Two-electron density-matrix bounds for 1-silylbutadiene (C₄H₈Si), (8e, 8o)

The model geometry is Cs, with these bond lengths in Å: C1–C2 1.33; C2–C3 1.44; C3–C4 1.34; Si–C4 1.88; C1–H1 1.08; C1–H2 1.08; C2–H3 1.08; C3–H4 1.08; C4–H5 1.09; Si–H6 1.46; Si–H7, Si–H8 1.47. Angles: C4–C3–C2 124°, C1–C2–C3 124°, Si–C4–C3 125°, H4–C3–C2 116°, H3–C2–C3 116°, H5–C4–C3 117°, H1–C1–C2 122°, H2–C1–C2 121°, H6–Si–C4 110°, H7–Si–C4 109°. Dihedrals: H7–Si–C4–C3 −120°, C4–C3–C2–C1 180°, Si–C4–C3–C2 180°, H4–C3–C2–C1 0°, H3–C2–C3–C4 0°, H5–C4–C3–C2 0°, H1–C1–C2–C3 180°, H2–C1–C2–C3 0°, H6–Si–C4–C3 0°. H is the Coulomb Hamiltonian of 8 electrons in the 8 natural orbitals of a ¹A′ CASSCF/6-31G solution, with 19 inner orbitals (17 a′, 2 a″) kept full. This finite model is defined by its integrals in double precision, and its lower bounds say nothing about the continuum.

Orbitals (Cs labels; main atomic weights):
1 (a′): σ(C3–C4); C3 2p 30%, C4 2s 25%, C4 2p 24%
2 (a′): σ(C4–H5); C4 2p 52%, H5 1s 34%
3 (a″): π(C–C); C3 2p 39%, C4 2p 26%, C2 2p 24%
4 (a″): π(C1–C2, C3–C4); C2/C4 2p 49%, C1 2p 40%
5 (a″): π*(C1–C2, C3–C4); C1 2p 38%, C4 2p 25%, C2 2p 24%
6 (a″): π*(C–C); C3 2p 39%, C2 2p 27%, C4 2p 23%
7 (a′): σ*(C4–H5); H5 1s 47%, C4 2s 27%
8 (a′): σ*(C3–C4); C4 2p 38%, C3 2p 23%, C3 2s 22%

The determinant Φ with occupations |22220000⟩ lies at −444.8919 hartree. E is H's lowest singlet eigenvalue, in millihartree (mEh) from there, and −E will be called the correlation energy. How closely does each positivity condition bound E, and what does it forbid?

Energy bounds are rounded outwards (lower ones down, upper ones up). The gaps and percentages that follow come from the printed numbers, and are rounded down where marked ≥.

⟨H⟩ is linear in the one- and two-electron density matrices (the moments), so its minimum under conditions that every state obeys is a lower bound, here certified in interval arithmetic. The minimizing moments are called the optimum. With annihilators a, occupations n = a†a and their total N, ⟨B†B⟩ ≥ 0 for any linear combination B of monomials aa (D), a†a† (Q) or a†a (G). For aaa (T1) or a†aa (T2), the three-electron terms cancel in ⟨B†B + BB†⟩ ≥ 0. The moments are spin-invariant, and obey the sum rules ⟨X(N − 8)⟩ = ⟨XS_z⟩ = 0 for X = 1 or a†a. So the 8 electrons form 10 singlet and 18 triplet pairs, as do the 8 holes. The 580 distinct moments fill blocks of these sizes.
operators | A′ | A″
D, Q, spin 0 | 20 | 16
D, Q, spin 1 | 12 | 16
G, spin 0 | 32 | 32
G, spin 1 | 32 | 32
T1, spin 1/2 | 84 | 84
T1, spin 3/2 | 28 | 28
T2, spin 1/2 | 256 | 256
T2, spin 3/2 | 112 | 112

H couples Φ by V = 92 mEh to a function with occupations |22202000⟩ that lies Δ = 505 above it, so those two alone reach about Δ/2 − √(V² + Δ²/4) = −16. Full CI (900 ¹A′ functions) gives a state Ψ with the leading weights |22220000⟩ 0.897, |22202000⟩ 0.032, |22111100⟩ 0.027, |22020200⟩ 0.0059, |22022000⟩ 0.0052, |20220020⟩ 0.0037 and occupations 1.984, 1.979, 1.937, 1.889, 0.115, 0.059, 0.020, 0.017. Ψ proves E ≤ −106.259 and is numerically exact, so a lower bound's gap to that is its own slack. Among cheaper upper bounds, CISD (81 functions) gives −99.3, CISDT (289 functions) gives −99.6 and CISDTQ (611 functions) gives −106.102.

In the ladder, Pauli caps each spin orbital at one electron. An eigenvalue is the least value of a condition's mean square over B with coefficients of norm 1, and the last column has those below −10⁻⁵ of the next two conditions, at each optimum.
conditions | E ≥ | gap | gap over −E | seconds | eigenvalues
D | −3392 | 3285.741 | 3092% | 0.1 | Q −3.0, G −12
D+Pauli | −2775 | 2668.741 | 2512% | 0.1 | Q −1.0, G −5.9
DQ | −789 | 682.741 | 643% | 0.1 | G −2.5, T1 −0.50
DG | −117.62 | 11.361 | 11% | 0.2 | Q −0.029, T1 −0.026
DQG | −114.72 | 8.461 | 8.0% | 0.3 | T1 −0.0065, T2 −0.013
DQG+T1 | −108.224 | 1.965 | 1.8% | 0.7 | T2 −0.0019
DQG+T2 | −106.467 | 0.208 | 0.20% | 4.6 | –
DQG+T1+T2 | −106.467 | 0.208 | 0.20% | 4.8 | –

D alone lets orbital 1 [σ(C3–C4)] hold 3.68 electrons, and Pauli closes 19% of the D gap.

The D+Pauli optimum violates Q, for example on orbital 1 [σ(C3–C4)]. For B = a†₁↑a†₁↓, B†B = (1−n₁↑)(1−n₁↓) = 1 − n₁↑ − n₁↓ + n₁↑n₁↓ has the mean 0.003 in Ψ, but −0.876 in that optimum. In all, Q closes 74% of the D+Pauli gap. Imposing this inequality alone gives E ≥ −2652, or 6.2% of the gain from Q.

The DQ optimum violates G, for example on orbitals 1 [σ(C3–C4)], 4 [π(C1–C2, C3–C4)] and 5 [π*(C1–C2, C3–C4)]. Take B₁ = a†₁↑a₅↓ and B₂ = a†₁↑a₄↓.
rounded mean of | Ψ | DQ
B₁†B₁ = (1−n₁↑)n₅↓ = n₅↓ − n₁↑n₅↓ | 0.002 | 0.084
B₂†B₂ = (1−n₁↑)n₄↓ = n₄↓ − n₁↑n₄↓ | 0.006 | 0.057
B₁†B₂ = (1 − n₁↑)a†₅↓a₄↓ | 0.000 | 0.219
In the last column the cross term's size exceeds the Cauchy–Schwarz limit √(0.084×0.057) = 0.069. For B = B₁ − B₂, ⟨B†B⟩ = 0.084 + 0.057 − 2×0.219 = −0.297, against 0.008 in Ψ. In all, G closes 99% of the DQ gap. Imposing this 2×2 block alone gives E ≥ −787, or 0.3% of the gain from G. All of G on these 3 orbitals gives E ≥ −781, or 1.2% of that gain.

The DG optimum violates Q, for example on orbitals 1 [σ(C3–C4)], 2 [σ(C4–H5)] and 7 [σ*(C4–H5)]. Take B₁ = a†₇↑a†₇↓, B₂ = a†₂↑a†₂↓ and B₃ = a†₁↑a†₁↓.
rounded mean of | Ψ | DG
B₁†B₁ = (1−n₇↑)(1−n₇↓) = 1 − n₇↑ − n₇↓ + n₇↑n₇↓ | 0.9873 | 0.9878
B₂†B₂ = (1−n₂↑)(1−n₂↓) = 1 − n₂↑ − n₂↓ + n₂↑n₂↓ | 0.0064 | 0.0063
B₃†B₃ = (1−n₁↑)(1−n₁↓) = 1 − n₁↑ − n₁↓ + n₁↑n₁↓ | 0.0028 | 0.0023
B₁†B₂ = a₇↓a₇↑a†₂↑a†₂↓ = a†₂↑a†₂↓a₇↓a₇↑ | −0.0637 | −0.0769
B₁†B₃ = a₇↓a₇↑a†₁↑a†₁↓ = a†₁↑a†₁↓a₇↓a₇↑ | −0.0315 | −0.0533
B₂†B₃ = a₂↓a₂↑a†₁↑a†₁↓ = a†₁↑a†₁↓a₂↓a₂↑ | 0.0024 | −0.0007
For B = B₁ + 5B₂ + 6B₃, the last column gives ⟨B†B⟩ = 0.9878 + 25×0.0063 + 36×0.0023 − 10×0.0769 − 12×0.0533 − 60×0.0007 = −0.2225, against 0.3771 in Ψ. In all, Q closes 26% of the DG gap. Imposing this 3×3 block alone gives E ≥ −117.40, or 7.6% of the gain from Q. All of Q on these 3 orbitals gives E ≥ −117.36, or 9.0% of that gain.

The DQG optimum violates T1, for example on orbitals 3 [π(C–C)], 5 [π*(C1–C2, C3–C4)] and 6 [π*(C–C)]. For B = a₆↑a₅↑a₃↑ (braces are anticommutators), {B†, B} = n₃↑n₅↑n₆↑ + (1−n₃↑)(1−n₅↑)(1−n₆↑) = 1 − n₃↑ − n₅↑ − n₆↑ + n₃↑n₅↑ + n₃↑n₆↑ + n₅↑n₆↑ has the mean 0.0006 in Ψ, but −0.0012 in that optimum. In all, T1 closes 77% of the DQG gap. Imposing this inequality alone gains next to nothing. All of T1 on these 3 orbitals gives E ≥ −114.67, or 0.8% of the gain from T1.

The DQG optimum violates T2, for example on orbitals 3 [π(C–C)], 4 [π(C1–C2, C3–C4)] and 6 [π*(C–C)]. Take B₁ = a†₃↓a₆↑a₄↑ and B₂ = a†₄↓a₆↑a₃↑.
rounded mean of | Ψ | DQG
{B₁†, B₁} = (1−n₃↓)n₄↑n₆↑ + n₃↓(1−n₄↑)(1−n₆↑) = n₃↓ − n₃↓n₄↑ − n₃↓n₆↑ + n₄↑n₆↑ | 0.0413 | 0.0519
{B₂†, B₂} = n₃↑(1−n₄↓)n₆↑ + (1−n₃↑)n₄↓(1−n₆↑) | 0.0119 | 0.0065
{B₁†, B₂} = −[n₆↑ + (1−n₆↑)]a†₄↑a†₄↓a₃↓a₃↑ = −a†₄↑a†₄↓a₃↓a₃↑ | −0.0168 | −0.0213
In the last column the cross term's size exceeds the Cauchy–Schwarz limit √(0.0519×0.0065) = 0.0184. For B = B₁ + 2B₂, ⟨B†B + BB†⟩ = 0.0519 + 4×0.0065 − 4×0.0213 = −0.0073, against 0.0217 in Ψ. In all, T2 closes 98% of the DQG gap. Imposing this 2×2 block alone gives E ≥ −114.69, or 0.4% of the gain from T2. All of T2 on these 3 orbitals gives E ≥ −114.35, or 4.5% of that gain.

The DQG+T1 optimum violates T2, for example on orbitals 3 [π(C–C)], 4 [π(C1–C2, C3–C4)] and 5 [π*(C1–C2, C3–C4)]. Take B₁ = a†₅↓a₅↑a₄↑, B₂ = a†₅↓a₅↑a₃↑, B₃ = a†₃↓a₄↑a₃↑ and B₄ = a†₄↓a₄↑a₃↑.
rounded mean of | Ψ | DQG+T1
{B₁†, B₁} = n₄↑n₅↑(1−n₅↓) + (1−n₄↑)(1−n₅↑)n₅↓ = n₅↓ + n₄↑n₅↑ − n₄↑n₅↓ − n₅↑n₅↓ | 0.01985 | 0.02040
{B₂†, B₂} = n₃↑n₅↑(1−n₅↓) + (1−n₃↑)(1−n₅↑)n₅↓ | 0.01241 | 0.01136
{B₃†, B₃} = n₃↑(1−n₃↓)n₄↑ + (1−n₃↑)n₃↓(1−n₄↑) | 0.00423 | 0.00454
{B₄†, B₄} = n₃↑n₄↑(1−n₄↓) + (1−n₃↑)(1−n₄↑)n₄↓ | 0.00333 | 0.00353
{B₁†, B₂} = [n₅↑(1−n₅↓) − (1−n₅↑)n₅↓]a†₄↑a₃↑ = (n₅↑ − n₅↓)a†₄↑a₃↑ | −0.00018 | −0.00053
{B₁†, B₃} = −[n₄↑ + (1−n₄↑)]a†₃↓a†₅↑a₅↓a₃↑ = −a†₃↓a†₅↑a₅↓a₃↑ | 0.00504 | 0.00592
{B₁†, B₄} = −[n₄↑ + (1−n₄↑)]a†₄↓a†₅↑a₅↓a₃↑ = −a†₄↓a†₅↑a₅↓a₃↑ | 0.00018 | 0.00053
{B₂†, B₃} = [n₃↑ + (1−n₃↑)]a†₃↓a†₅↑a₅↓a₄↑ = a†₃↓a†₅↑a₅↓a₄↑ | −0.00018 | −0.00053
{B₂†, B₄} = [n₃↑ + (1−n₃↑)]a†₄↓a†₅↑a₅↓a₄↑ = a†₄↓a†₅↑a₅↓a₄↑ | 0.00241 | 0.00312
{B₃†, B₄} = −[n₃↑n₄↑ − (1−n₃↑)(1−n₄↑)]a†₄↓a₃↓ = (1 − n₃↑ − n₄↑)a†₄↓a₃↓ | −0.00270 | −0.00284
For B = B₁ + B₂ − 3B₃ − 3B₄, the last column gives ⟨B†B + BB†⟩ = 0.02040 + 0.01136 + 9×0.00454 + 9×0.00353 − 2×0.00053 − 6×0.00592 − 6×0.00053 + 6×0.00053 − 6×0.00312 − 18×0.00284 = −0.00203, against 0.00664 in Ψ. In all, T2 closes 89% of the DQG+T1 gap. Imposing this 4×4 block alone gives E ≥ −108.218, or 0.3% of the gain from T2. All of T2 on these 3 orbitals gives E ≥ −108.191, or 1.9% of that gain.

The optima's moments, here and above, are uncertified. In this selection, n with no arrow counts both spins, and S is an orbital's spin.
rounded mean of | Ψ | DQG+T1+T2 | DQG+T1 | DQG | DQ
n₁ | 1.984 | 1.984 | 1.983 | 1.980 | 1.378
n₂ | 1.979 | 1.979 | 1.976 | 1.977 | 1.175
n₃ | 1.937 | 1.937 | 1.936 | 1.933 | 1.279
n₄ | 1.889 | 1.888 | 1.887 | 1.875 | 1.150
n₅ | 0.115 | 0.116 | 0.119 | 0.127 | 0.863
n₆ | 0.059 | 0.059 | 0.059 | 0.065 | 0.708
n₇ | 0.020 | 0.020 | 0.020 | 0.022 | 0.855
n₈ | 0.017 | 0.018 | 0.018 | 0.020 | 0.591
a†₅↑a†₅↓a₄↓a₄↑ | −0.176 | −0.176 | −0.178 | −0.198 | −0.061
a†₆↑a†₆↓a₃↓a₃↑ | −0.080 | −0.081 | −0.083 | −0.114 | −0.050
a†₅↑a†₅↓a₃↓a₃↑ | −0.072 | −0.072 | −0.072 | −0.074 | −0.095
S₅·S₆ | −0.021 | −0.021 | −0.020 | −0.014 | 0.083
S₃·S₄ | −0.020 | −0.020 | −0.020 | −0.013 | 0.084

So −106.467 ≤ E ≤ −106.259. CISD provably holds at least 99.3/114.72 ≥ 86.5% of the correlation energy by DQG, and 99.3/106.467 ≥ 93.2% by DQG+T1+T2.